A lower bound worked in full for silyldiacetylene (C₄H₄Si), (4e, 4o)

The model geometry is C3v, with these bond lengths in Å: C1–C2 1.21; C2–C3 1.36; C3–C4 1.21; Si–C4 1.84; C1–H1 1.05; Si–H2, Si–H3, Si–H4 1.47. Angles: C2–C1–H1 180°, C1–C2–C3 180°, C2–C3–C4 180°, C3–C4–Si 180°, H2–Si–C4 108°. H is the Coulomb Hamiltonian of 4 electrons in the 4 natural orbitals of a ¹A′ CASSCF/cc-pVDZ solution, with 19 inner orbitals (16 a′, 3 a″) kept full.

Orbitals (Cs labels; main atomic weights):
1 (a′), 2 (a″): π(C1–C2); C1 2p 49%, C2 2p 48%
3 (a′), 4 (a″): π*(C1–C2); C1 2p 50%, C2 2p 44%

With E_pq = Σ_σ a†_pσ a_qσ, and leaving out the constant energy of the nuclei and inner orbitals, H = Σ h_pq E_pq + ½ Σ (pq|rs)(E_pq E_rs − δ_qr E_ps). The integrals below, rounded to whole millihartrees (mEh), define this finite model, whose lower bounds say nothing about the continuum. Those not related to them by permutation symmetry are zero.
h₁₁ = −1737, h₂₂ = −1737, h₃₃ = −1394, h₄₄ = −1394, h₁₃ = 18, h₂₄ = 18
(11|11) = 471, (22|22) = 471, (33|33) = 506, (44|44) = 506, (11|22) = 433, (11|33) = 475, (11|44) = 441, (22|33) = 441, (22|44) = 475, (33|44) = 467
(12|12) = 19, (13|13) = 136, (14|14) = 13, (23|23) = 13, (24|24) = 136, (34|34) = 20
(11|13) = −7, (11|24) = −6, (12|34) = 17, (13|22) = −6, (13|24) = 110, (13|33) = −13, (13|44) = −11, (14|23) = 13, (14|34) = −1, (22|24) = −7, (23|34) = −1, (24|33) = −11, (24|44) = −13

Enclose its lowest singlet energy E by a trial state and a certificate short enough to check.

Energy bounds are rounded outwards (lower ones down, upper ones up), and floors on eigenvalues and the certificate's constant are rounded down. Gaps come from the printed energies.

The determinant Φ with occupations |2200⟩ has E₀ = 2h₁₁ + 2h₂₂ + (11|11) + (22|22) + 4(11|22) − 2(12|12) = −4312. These orthogonal functions have its spin:
E₃₁E₄₂Φ, with squared norm 4 and coupling to Φ 4(13|24) − 2(14|23) = 414
E₃₁²Φ/2, with coupling to Φ (13|13) = 136, lies −2h₁₁ + 2h₃₃ − (11|11) + (33|33) − 4(11|22) + 4(22|33) + 2(12|12) − 2(23|23) = 765 above it
E₄₂²Φ/2, with coupling to Φ (24|24) = 136
E₃₁²E₄₂²Φ/4, with coupling to Φ 0
On Φ and these, H − E₀ has the lower triangle [0; 414, 4086; 136, 406, 765; 136, 406, 0, 765; 0, 414, 136, 136, 1576]. The coefficients 1, −0.07, −0.13, −0.13, 0.04 give E ≤ −4312 − 70.6488/1.055 ≤ −4378.96. Full CI, which is numerically exact, gives E ≤ −4380.897, so the correlation energy E₀ − E is 68.897 mEh.

On 4 electrons, H is a sum over pairs of K = (h + h′)/3 + v, where h and h′ act on the pair's two electrons and v is their repulsion. A singlet has on average 3 singlet and 3 triplet pairs. Each costs at least K's lowest eigenvalue for its spin (the D condition). The normalized pair 11 has 2×(−1737)/3 + 471 = −687.0, and 12 has (−1737 − 1737)/3 + 433 ± 19. Here are K's blocks, as rounded lower triangles, each with a floor on its eigenvalues that was proved by exact elimination.
Singlet 11, 13, 22, 24, 33, 44: [−687.0; −1.4, −432.7; 19.0, 0, −687.0; 0, 30.0, −1.4, −432.7; 136.0, −9.9, 13.0, −1.4, −423.3; 13.0, −1.4, 136.0, −9.9, 20.0, −423.3] ≥ −754.7
Singlet 12, 14, 23, 34: [−706.0; 0, −589.7; 0, 127.0, −589.7; 123.0, −6.0, −6.0, −442.3] ≥ −754.6
Triplet 12, 14, 23, 34: [−744.0; 0, −615.7; 0, −93.0, −615.7; 97.0, −4.0, 4.0, −482.3] ≥ −776.1
Triplet 13, 24: [−704.7; 4.0, −704.7] ≥ −708.7
So E ≥ −3×754.7 − 3×776.1 = −4592.4, a gap of 307% of the correlation energy.

Holes give the Q condition. The full shell has the Fock elements F₁₁ = −1737 + 471 + 2×433 − 19 + 2×475 − 136 + 2×441 − 13 = 1264, F₂₂ = −1737 + 471 + 2×433 − 19 + 2×441 − 13 + 2×475 − 136 = 1264, F₃₃ = −1394 + 506 + 2×475 − 136 + 2×441 − 13 + 2×467 − 20 = 1709, F₄₄ = −1394 + 506 + 2×441 − 13 + 2×475 − 136 + 2×467 − 20 = 1709, F₁₃ = −35 and F₂₄ = −35, and the energy tr(h + F) = −316. Its 4 holes have −F for h and the same repulsion, and form 3 singlet and 3 triplet pairs.
Singlet 11, 13, 22, 24, 33, 44: [−371.7; 6.6, −380.0; 19.0, 0, −371.7; 0, 30.0, 6.6, −380.0; 136.0, −1.9, 13.0, −1.4, −633.3; 13.0, −1.4, 136.0, −1.9, 20.0, −633.3] ≥ −702.0
Singlet 12, 14, 23, 34: [−390.7; 5.7, −537.0; 5.7, 127.0, −537.0; 123.0, −0.3, −0.3, −652.3] ≥ −701.2
Triplet 12, 14, 23, 34: [−428.7; 5.7, −563.0; −5.7, −93.0, −563.0; 97.0, 1.7, −1.7, −692.3] ≥ −724.2
Triplet 13, 24: [−652.0; 4.0, −652.0] ≥ −656.0
So E ≥ −316 − 3×702.0 − 3×724.2 = −4594.6, a gap of 310%.

Subtracting squares first does better. Let γ_pq = ⟨E_pq⟩ and Γ_pq,rs = Σ_στ ⟨a†_pσ a†_qτ a_sτ a_rσ⟩ = Γ_qp,sr = Γ_rs,pq in a real state, so that ⟨H⟩ = Σ h_pq γ_pq + ½ Σ (pr|qs) Γ_pq,rs. ‖B‖² is ⟨B†B⟩ summed over any spin components, P†_pq = a†_p↑a†_q↓ + a†_q↑a†_p↓ (one term if p = q), and σ_pq = a†_p σ a_q with Pauli's matrices.
s₁ = ‖E₁₃ + E₂₄ + 0.29E₃₁ + 0.29E₄₂‖² = 0.0841γ₁₁ + 0.0841γ₂₂ + γ₃₃ + γ₄₄ + 1.0841Γ₁₃,₃₁ + 1.0841Γ₂₄,₄₂ + 0.58Γ₁₁,₃₃ + 1.16Γ₁₂,₃₄ + 2.1682Γ₁₄,₃₂ + 0.58Γ₂₂,₄₄
s₂ = ‖P†₁₁ + P†₂₂ + 0.17P†₃₃ + 0.17P†₄₄‖² = 2.0578 − γ₁₁ − γ₂₂ − 0.0289γ₃₃ − 0.0289γ₄₄ + 0.5Γ₁₁,₁₁ + 0.5Γ₂₂,₂₂ + 0.01445Γ₃₃,₃₃ + 0.01445Γ₄₄,₄₄ + Γ₁₁,₂₂ + 0.17Γ₁₁,₃₃ + 0.17Γ₁₁,₄₄ + 0.17Γ₂₂,₃₃ + 0.17Γ₂₂,₄₄ + 0.0289Γ₃₃,₄₄
s₃ = ‖E₁₄ + E₂₃‖² = γ₃₃ + γ₄₄ + Γ₁₄,₄₁ + Γ₂₃,₃₂ + 2Γ₁₃,₄₂
s₄ = ‖σ₁₃ + σ₂₄ − 0.19σ₃₁ − 0.19σ₄₂‖² = 0.1083γ₁₁ + 0.1083γ₂₂ + 3γ₃₃ + 3γ₄₄ − 2.0722Γ₁₃,₁₃ − 1.0361Γ₁₃,₃₁ − 2.0722Γ₂₄,₂₄ − 1.0361Γ₂₄,₄₂ + 1.14Γ₁₁,₃₃ + 0.76Γ₁₂,₃₄ + 1.52Γ₁₂,₄₃ − 4.1444Γ₁₄,₂₃ − 2.0722Γ₁₄,₃₂ + 1.14Γ₂₂,₄₄
s₅ = ‖E₁₃ − E₂₄ + 0.03E₄₂ − 0.03E₃₁‖² = 0.0009γ₁₁ + 0.0009γ₂₂ + γ₃₃ + γ₄₄ + 1.0009Γ₁₃,₃₁ + 1.0009Γ₂₄,₄₂ − 0.06Γ₁₁,₃₃ + 0.12Γ₁₂,₃₄ − 2.0018Γ₁₄,₃₂ − 0.06Γ₂₂,₄₄
s₆ = ‖E₁₂ − E₂₁ + 0.92E₃₄ − 0.92E₄₃‖² = γ₁₁ + γ₂₂ + 0.8464γ₃₃ + 0.8464γ₄₄ + 2Γ₁₂,₂₁ + 1.6928Γ₃₄,₄₃ − 2Γ₁₁,₂₂ − 3.68Γ₁₃,₂₄ + 3.68Γ₁₄,₂₃ − 1.6928Γ₃₃,₄₄
s₇ = ‖E₁₂ + E₂₁ + 0.95E₃₄ + 0.95E₄₃‖² = γ₁₁ + γ₂₂ + 0.9025γ₃₃ + 0.9025γ₄₄ + 2Γ₁₂,₂₁ + 1.805Γ₃₄,₄₃ + 2Γ₁₁,₂₂ + 3.8Γ₁₃,₂₄ + 3.8Γ₁₄,₂₃ + 1.805Γ₃₃,₄₄
s₈ = ‖P†₂₂ − P†₁₁ + 0.11P†₄₄ − 0.11P†₃₃‖² = 2.0242 − γ₁₁ − γ₂₂ − 0.0121γ₃₃ − 0.0121γ₄₄ + 0.5Γ₁₁,₁₁ + 0.5Γ₂₂,₂₂ + 0.00605Γ₃₃,₃₃ + 0.00605Γ₄₄,₄₄ − Γ₁₁,₂₂ + 0.11Γ₁₁,₃₃ − 0.11Γ₁₁,₄₄ − 0.11Γ₂₂,₃₃ + 0.11Γ₂₂,₄₄ − 0.0121Γ₃₃,₄₄

In ⟨H⟩ − 170.1s₁ − 48s₂ − 42.4s₃ − 13.6s₄ − 56.6s₅ − 15s₆ − 7s₇ − 14s₈, these coefficients change:
constant: −2.0578×48 − 2.0242×14 ≥ −127.12
γ₁₁: −1737 − 0.0841×170.1 + 48 − 0.1083×13.6 − 0.0009×56.6 − 15 − 7 + 14 ≈ −1712.83
γ₂₂: −1737 − 0.0841×170.1 + 48 − 0.1083×13.6 − 0.0009×56.6 − 15 − 7 + 14 ≈ −1712.83
γ₃₃: −1394 − 170.1 + 0.0289×48 − 42.4 − 3×13.6 − 56.6 − 0.8464×15 − 0.9025×7 + 0.0121×14 ≈ −1721.36
γ₄₄: −1394 − 170.1 + 0.0289×48 − 42.4 − 3×13.6 − 56.6 − 0.8464×15 − 0.9025×7 + 0.0121×14 ≈ −1721.36
Γ₁₁,₁₁: 235.5 − 0.5×48 − 0.5×14 = 204.5
Γ₁₂,₂₁: 19 − 2×15 − 2×7 = −25
Γ₁₃,₁₃: 475 + 2.0722×13.6 ≈ 503.18
Γ₁₃,₃₁: 136 − 1.0841×170.1 + 1.0361×13.6 − 1.0009×56.6 ≈ −90.97
Γ₁₄,₄₁: 13 − 42.4 = −29.4
Γ₂₂,₂₂: 235.5 − 0.5×48 − 0.5×14 = 204.5
Γ₂₃,₃₂: 13 − 42.4 = −29.4
Γ₂₄,₂₄: 475 + 2.0722×13.6 ≈ 503.18
Γ₂₄,₄₂: 136 − 1.0841×170.1 + 1.0361×13.6 − 1.0009×56.6 ≈ −90.97
Γ₃₃,₃₃: 253 − 0.01445×48 − 0.00605×14 ≈ 252.22
Γ₃₄,₄₃: 20 − 1.6928×15 − 1.805×7 ≈ −18.03
Γ₄₄,₄₄: 253 − 0.01445×48 − 0.00605×14 ≈ 252.22
Γ₁₁,₂₂: 19 − 48 + 2×15 − 2×7 + 14 = 1
Γ₁₁,₃₃: 136 − 0.58×170.1 − 0.17×48 − 1.14×13.6 + 0.06×56.6 − 0.11×14 ≈ 15.53
Γ₁₁,₄₄: 13 − 0.17×48 + 0.11×14 = 6.38
Γ₁₂,₃₄: 220 − 1.16×170.1 − 0.76×13.6 − 0.12×56.6 ≈ 5.56
Γ₁₂,₄₃: 26 − 1.52×13.6 ≈ 5.33
Γ₁₃,₂₄: 34 + 3.68×15 − 3.8×7 = 62.6
Γ₁₃,₄₂: 26 − 2×42.4 = −58.8
Γ₁₄,₂₃: 34 + 4.1444×13.6 − 3.68×15 − 3.8×7 ≈ 8.56
Γ₁₄,₃₂: 220 − 2.1682×170.1 + 2.0722×13.6 + 2.0018×56.6 ≈ −7.33
Γ₂₂,₃₃: 13 − 0.17×48 + 0.11×14 = 6.38
Γ₂₂,₄₄: 136 − 0.58×170.1 − 0.17×48 − 1.14×13.6 + 0.06×56.6 − 0.11×14 ≈ 15.53
Γ₃₃,₄₄: 20 − 0.0289×48 + 1.6928×15 − 1.805×7 + 0.0121×14 ≈ 31.54
Sharing each, unrounded, among its equal moments gives new integrals, and a new K.
Singlet 11, 13, 22, 24, 33, 44: [−732.89; −1.41, −732.51; 1.00, 0, −732.89; 0, 1.90, −1.41, −732.51; 15.53, −9.90, 6.38, −1.41, −643.13; 6.38, −1.41, 15.53, −9.90, 31.54, −643.13] ≥ −735.84
Singlet 12, 14, 23, 34: [−733.89; 0, −733.13; 0, 0.62, −733.13; 5.44, −6.00, −6.00, −698.60] ≥ −735.82
Triplet 12, 14, 23, 34: [−683.89; 0, −674.33; 0, 7.95, −674.33; 0.11, −4.00, 4.00, −662.54] ≥ −683.90
Triplet 13, 24: [−550.58; 60.70, −550.58] ≥ −611.29
So E ≥ −127.12 − 3×735.84 − 3×683.90 = −4386.34, a gap of 7.9%, and with the short trial state −4386.34 ≤ E ≤ −4378.96.

What each square buys, with the weights optimized afresh each time:
square | E ≥ with those up to it | E ≥ with all but it
s₁ | −4420.9 | −4572.0
s₂ | −4393.8 | −4415.2
s₃ | −4393.0 | −4390.3
s₄ | −4392.1 | −4390.5
s₅ | −4389.2 | −4391.7
s₆ | −4387.5 | −4388.6
s₇ | −4386.4 | −4387.5
s₈ | −4385.2 | −4386.4

A semidefinite program over all squares of aa, a†a† and a†a (DQG) certifies −4383.10 (a gap of 3.2%, in 0.05 s). Adding T1 and T2′, the sums of two squares of cubic operators whose three-electron terms cancel, gives −4381.551 (a gap of 0.95%, in 0.1 s).